Four protons and seven neutrons in the 0f7/2 shell with a hexadecapole force: bounds on the lowest I = 3/2, T = 3/2 level

Four protons and seven neutrons occupy one j = 7/2 orbit, a finite basis of 16 states. In MeV,
H = −n₀ − 0.37 n₁ + 0.33 n₂ + 0.44 n₃ − 0.11 n₄ − 0.45 n₅ + 0.33 n₆ − 0.07 n₇,
where n_J counts the pairs of angular momentum J = 0, …, 7 (isospin 1 for even J, 0 for odd). The pair energies are those of a pure hexadecapole–hexadecapole attraction, rounded. Bound E, the lowest of the four levels with total spin I = 3/2 and isospin T = 3/2.

Bounds are rounded outwards (lower ones down, upper ones up), and the certificate's collected terms down. Gaps and percentages come from the printed numbers.

⟨H⟩ depends only on the mean n_J ≥ 0, so minimizing it under any conditions that every state obeys bounds E from below. There are 11·10/2 = 55 pairs, so E ≥ 55·(−1) = −55. Written as a sum over pairs, T² fixes Y = n₀ + n₂ + n₄ + n₆ at T(T + 1)/2 + 3·11·9/8 = 39. Likewise I² fixes X = 2 n₁ + 6 n₂ + 12 n₃ + 20 n₄ + 30 n₅ + 42 n₆ + 56 n₇ at I(I + 1) + 11·9·j(j + 1) = 15/4 + 6237/4 = 1563. These sum rules give −19.00, at n₀ = 971/42, n₆ = 667/42 and n₇ = 16.

The square of the rank-k multipole operator (k = 2, …, 7) can't be negative. Recoupled into pairs, it is G_k = 11 + 2 Σ R_k(J) n_J ≥ 0, with R_k(J) = −8(−1)^J{7/2 7/2 J; 7/2 7/2 k} (a 6j symbol). The isovector one (k ≥ 1) is G′_k = 33 + 2 (Σ_(J even) − 3 Σ_(J odd)) R_k(J) n_J ≥ 0. The five holes form pairs too. In a channel of w = 2J + 1 (singlet) or 3(2J + 1) (triplet) states, reordering the operators counts h_J = n_J + w(1 − 2·11/16) ≥ 0 of them, so n₀ ≥ 9/8, n₁ ≥ 9/8, n₂ ≥ 45/8, n₃ ≥ 21/8, n₄ ≥ 81/8, n₅ ≥ 33/8, n₆ ≥ 117/8 and n₇ ≥ 45/8. The SO(5) quasi-spin Casimir gives n₀ = [(11 − v)(11 − v)/4 + t(t + 1) − 15/4]/8 at seniority v and reduced isospin t. State counting allows (v, t) = (3, 3/2), (3, 1/2) and (5, 3/2), with n₀ = 2, 13/8 and 9/8, so n₀ ≤ 2.

Of these 22 inequalities the minimum violates 13. Each step imposes the violated one that raises the bound most. Only the closest runners-up are named, and bounds come from the unrounded minima.
1. G₅ = 11 − (6006 n₀ + 286 n₁ − 3146 n₂ + 78 n₃ + 2678 n₄ − 2178 n₅ + 742 n₆ − 98 n₇)/3003 is −38.6 there. Imposing G₅ ≥ 0 gives E ≥ −7.75, at n₀ ≈ 10.09, n₂ ≈ 3.64, n₅ = 16 and n₆ ≈ 25.27. In its place, n₀ ≤ 2 would give −8.26, G₇ (which was −35) would give −8.85 and G′₅ (which was −19) would give −11.37.
2. Imposing n₃ ≥ 21/8 gives E ≥ −3.92, at n₀ ≈ 8.97, n₂ ≈ 3.64, n₃ = 21/8, n₅ = 107/8 and n₆ ≈ 26.39. In its place, n₀ ≤ 2 would give −5.09, G′₅ (which was −24) would give −5.28 and G₃ (which was −36) would give −5.42.
3. Imposing n₀ ≤ 2 gives E ≥ −1.62, at n₀ = 2, n₂ ≈ 2.10, n₃ = 21/8, n₄ ≈ 15.83, n₅ = 107/8 and n₆ ≈ 19.07. In its place, G₃ (which was −33) would give −1.80.
4. G₂ = 11 + (210 n₀ + 170 n₁ + 98 n₂ + 10 n₃ − 70 n₄ − 110 n₅ − 70 n₆ + 98 n₇)/105 is −20.1 there. Imposing G₂ ≥ 0 gives E ≥ 0.44, at n₀ = 2, n₂ ≈ 6.28, n₃ = 21/8, n₄ ≈ 16.97, n₅ ≈ 6.62, n₆ ≈ 13.75 and n₇ ≈ 6.76. In its place, G′₅ (which was −17) would give 0.20.
5. Imposing n₁ ≥ 9/8 gives E ≥ 0.85, at n₀ = 2, n₁ = 9/8, n₂ ≈ 5.654, n₃ = 21/8, n₄ ≈ 15.368, n₅ ≈ 6.504, n₆ ≈ 15.978 and n₇ ≈ 5.746. In its place, n₆ ≥ 117/8 would give 0.60.
Now all 22 hold. For a certificate, subtract the conditions with rounded multipliers, collect terms, and give all 55 pairs the lowest coefficient:
H ≥ H − 0.23637 G₅ − 1.1853 h₃ − 0.64094 (2 − n₀) − 0.10288 G₂ − 0.36564 h₁ − 0.81376 (Y − 39) − 0.013073 (X − 1563)
≥ 50.6788 − 0.9059 n₀ − 0.9059 n₁ − 0.9059 n₂ − 0.9059 n₃ − 0.9059 n₄ − 0.9059 n₅ − 0.9059 n₆ − 0.9059 n₇
≥ 50.6788 − 55·0.9059 ≥ 0.85.
Leaving out one group at a time, the linear program falls to −1.68 without the hole pairs, to 0.41 without seniority, to 0.67 without the odd-rank G_k and to 0.84 without the even-rank G_k, and can spare the G′_k.

Trial states in this sector bound E from above. One of greatest G₂, with n_J ≈ 1.44, 1.72, 8.17, 2.87, 12.51, 4.70, 16.88, 6.71, gives E ≤ 3.51. The best I = 3/2, T = 3/2 vector in 49 determinants (60 ms), with n_J ≈ 1.75, 1.36, 6.81, 3.10, 13.76, 5.36, 16.68, 6.18, gives E ≤ 2.51. The best vector's excess of 1.66 MeV over 0.85 comes from the certificate's terms (multiplier times value in the unrounded state), led by 1.1853·0.478 for h₃ (34%), 0.23637·2.13 for G₅ (30%), 0.10288·3.22 for G₂ (20%), 0.64094·0.252 for (2 − n₀) (10%) and 0.36564·0.240 for h₁ (5%). The other 1% is rounding.

For O of the form a†a†a† (T1) or a†a†a (T2), the three-body terms of O†O + OO† ≥ 0 cancel, which leaves 37 matrix conditions on the n_J, of size ≤ 8. Step 5 violates eight, above all T2 at rank 11/2 and isospin 1/2. That one implies −50 n₀ + 51 n₁ + 112 n₂ + 23 n₃ − 60 n₄ + n₅ − 8 n₆ + 43 n₇ ≥ 0, where step 5 has −145, and this cut alone gives 1.27. With all 37, a minimum (uncertified) has n_J ≈ 2.00, 1.13, 6.57, 2.63, 14.47, 6.00, 15.96, 6.25.
conditions | E ≥ | gap | time
sum rules | −19.00 | 1793% | <1 ms
linear program | 0.85 | 138% | 3 ms
+ T1 | 0.85 | 138% | 30 ms
+ T2 | 1.44 | 89% | 80 ms
Gaps to the upper bound are shares of the 1.20 MeV of binding below 3.71, the mean energy of all T = 3/2 states. So 1.44 ≤ E ≤ 2.51 MeV, with the lower bound from the T2 row, whose own certificate isn't printed.

For 11 nucleons and I = 3/2, each isospin has its own value of Y, and so its own two lower bounds and upper bound:
T | levels | linear program | + T1, T2 | E ≤
1/2 | 6 | −0.28 | 0.22 | 0.85
3/2 | 4 | 0.85 | 1.44 | 2.51
5/2 | 1 | 3.39 | 3.63 | 3.88
This proves that T = 1/2 lies lowest, by at least 0.59 MeV.